Local energies for a lattice exciton on a graph of eight sites and twelve bonds

The bonds ⟨ij⟩ are 1–2, 1–3, 2–4, 2–5, 2–6, 3–4, 3–5, 3–6, 5–7, 5–8, 6–7, 6–8. An electron hops with amplitude −t and a hole with −t′. They have energy U on the same site and V on bonded sites. Enclose the lowest eigenvalue E₀ for
  (a) t = 2 on 2–5, 2–6, 3–5, 3–6 and 1 elsewhere; t′ = 2 on 2–5, 2–6, 3–5, 3–6 and 3 elsewhere; U = −12; V = −2
  (b) t = 1; t′ = 4; U = −4; V = −1

Bounds are rounded outwards (lower ones down, upper ones up). Percentages come from the rounded numbers as printed.

(a) Let ψ depend on the particles' sites, in the order named. No off-diagonal element is positive, so by Perron–Frobenius some ground state is nonnegative and has every symmetry. Up to the site permutations (1 7 4 8)(2 5 3 6), (1 4) and (2 3), the amplitudes (with their weights) are ψ₁ on [1,1] (4), ψ₂ on [1,2] (8), ψ₃ on [1,4] (4), ψ₄ on [1,5] (8), ψ₅ on [1,7] (8), ψ₆ on [2,1] (8), ψ₇ on [2,2] (4), ψ₈ on [2,3] (4), ψ₉ on [2,5] (8), ψ₁₀ on [2,7] (8). The weight w counts the configurations that share an amplitude. H is symmetric for the squared norm Σ wψ², and ⟨H⟩ = Σ wψ(Hψ)/Σ wψ². On the amplitudes, H acts as
  (Hψ)₁ = −12ψ₁ − 6ψ₂ − 2ψ₆
  (Hψ)₂ = −3ψ₁ − 2ψ₂ − 3ψ₃ − 4ψ₄ − ψ₇ − ψ₈
  (Hψ)₃ = −6ψ₂ − 2ψ₆
  (Hψ)₄ = −4ψ₂ − 6ψ₅ − 2ψ₉
  (Hψ)₅ = −6ψ₄ − 2ψ₁₀
  (Hψ)₆ = −ψ₁ − ψ₃ − 2ψ₆ − 3ψ₇ − 3ψ₈ − 4ψ₁₀
  (Hψ)₇ = −2ψ₂ − 6ψ₆ − 12ψ₇ − 8ψ₉
  (Hψ)₈ = −2ψ₂ − 6ψ₆ − 8ψ₉
  (Hψ)₉ = −2ψ₄ − 4ψ₇ − 4ψ₈ − 2ψ₉ − 6ψ₁₀
  (Hψ)₁₀ = −2ψ₅ − 4ψ₆ − 6ψ₉
The row sums are −20, −14, −8, −12, −8, −14, −28, −16, −18, −12, so E₀ ≥ −28 (Gershgorin).

For any positive ψ, the lowest level is a weighted average of the entry-by-entry ratios Hψ/ψ, as the overlap of ψ with that nonnegative ground state shows. So the least ratio is a lower bound (Barta), while ⟨H⟩ is an upper bound. ψ = (3, 2, 1, 2, 1, 3, 6, 3, 3, 2) gives Hψ = (−54, −33, −18, −20, −16, −45, −118, −46, −58, −32), with ratios of about −18, −16.5, −18, −10, −16, −15, −19.67, −15.33, −19.33, −16. The least gives E₀ ≥ −59/3 ≥ −19.6667, and ⟨H⟩ = (−648 − 528 − 72 − 320 − 128 − 1080 − 2832 − 552 − 1392 − 512)/(36 + 32 + 4 + 32 + 8 + 72 + 144 + 36 + 72 + 32) = −224/13 ≤ −17.2307.

ψ = (8, 5, 3, 3, 2, 7, 20, 7, 9, 5) gives Hψ = (−140, −82, −44, −50, −28, −126, −364, −124, −162, −86), with ratios of about −17.5, −16.4, −14.67, −16.67, −14, −18, −18.2, −17.71, −18, −17.2. The least gives E₀ ≥ −91/5 = −18.2, and ⟨H⟩ = (−4480 − 3280 − 528 − 1200 − 448 − 7056 − 29120 − 3472 − 11664 − 3440)/(256 + 200 + 36 + 72 + 32 + 392 + 1600 + 196 + 648 + 200) = −4043/227 ≤ −17.8105.

Hence −18.2 ≤ E₀ ≤ −17.8105, a gap of 6.7% of the trial energy's depth below the best unsymmetrized configuration (at −12). Numerically (uncertified) E₀ ≈ −17.8674, so the lower bound has 85% of the slack.

(b) Now
  (Hψ)₁ = −4ψ₁ − 8ψ₂ − 2ψ₆
  (Hψ)₂ = −4ψ₁ − ψ₂ − 4ψ₃ − 8ψ₄ − ψ₇ − ψ₈
  (Hψ)₃ = −8ψ₂ − 2ψ₆
  (Hψ)₄ = −8ψ₂ − 8ψ₅ − 2ψ₉
  (Hψ)₅ = −8ψ₄ − 2ψ₁₀
  (Hψ)₆ = −ψ₁ − ψ₃ − ψ₆ − 4ψ₇ − 4ψ₈ − 2ψ₁₀
  (Hψ)₇ = −2ψ₂ − 8ψ₆ − 4ψ₇ − 10ψ₉
  (Hψ)₈ = −2ψ₂ − 8ψ₆ − 10ψ₉
  (Hψ)₉ = −2ψ₄ − 5ψ₇ − 5ψ₈ − ψ₉ − 8ψ₁₀
  (Hψ)₁₀ = −2ψ₅ − 2ψ₆ − 8ψ₉
The row sums are −14, −19, −10, −18, −10, −13, −24, −20, −21, −12, so E₀ ≥ −24.

ψ = (2, 3, 2, 3, 2, 3, 6, 5, 5, 3) gives Hψ = (−38, −54, −30, −50, −30, −57, −104, −80, −90, −50), with ratios of about −19, −18, −15, −16.67, −15, −19, −17.33, −16, −18, −16.67. The least gives E₀ ≥ −19, and ⟨H⟩ = (−304 − 1296 − 240 − 1200 − 480 − 1368 − 2496 − 1600 − 3600 − 1200)/(16 + 72 + 16 + 72 + 32 + 72 + 144 + 100 + 200 + 72) = −3446/199 ≤ −17.3165.

ψ = (7, 9, 6, 8, 5, 9, 17, 13, 14, 8) gives Hψ = (−118, −155, −90, −140, −80, −158, −298, −230, −244, −140), with ratios of about −16.86, −17.22, −15, −17.5, −16, −17.56, −17.53, −17.69, −17.43, −17.5. The least gives E₀ ≥ −230/13 ≥ −17.6924, and ⟨H⟩ = (−3304 − 11160 − 2160 − 8960 − 3200 − 11376 − 20264 − 11960 − 27328 − 8960)/(196 + 648 + 144 + 512 + 200 + 648 + 1156 + 676 + 1568 + 512) ≤ −17.3597.

Hence −17.6924 ≤ E₀ ≤ −17.3597, a gap of 2.5% of the trial energy's depth below the best unsymmetrized configuration (at −4). Numerically E₀ ≈ −17.3807, so the lower bound has 94% of the slack.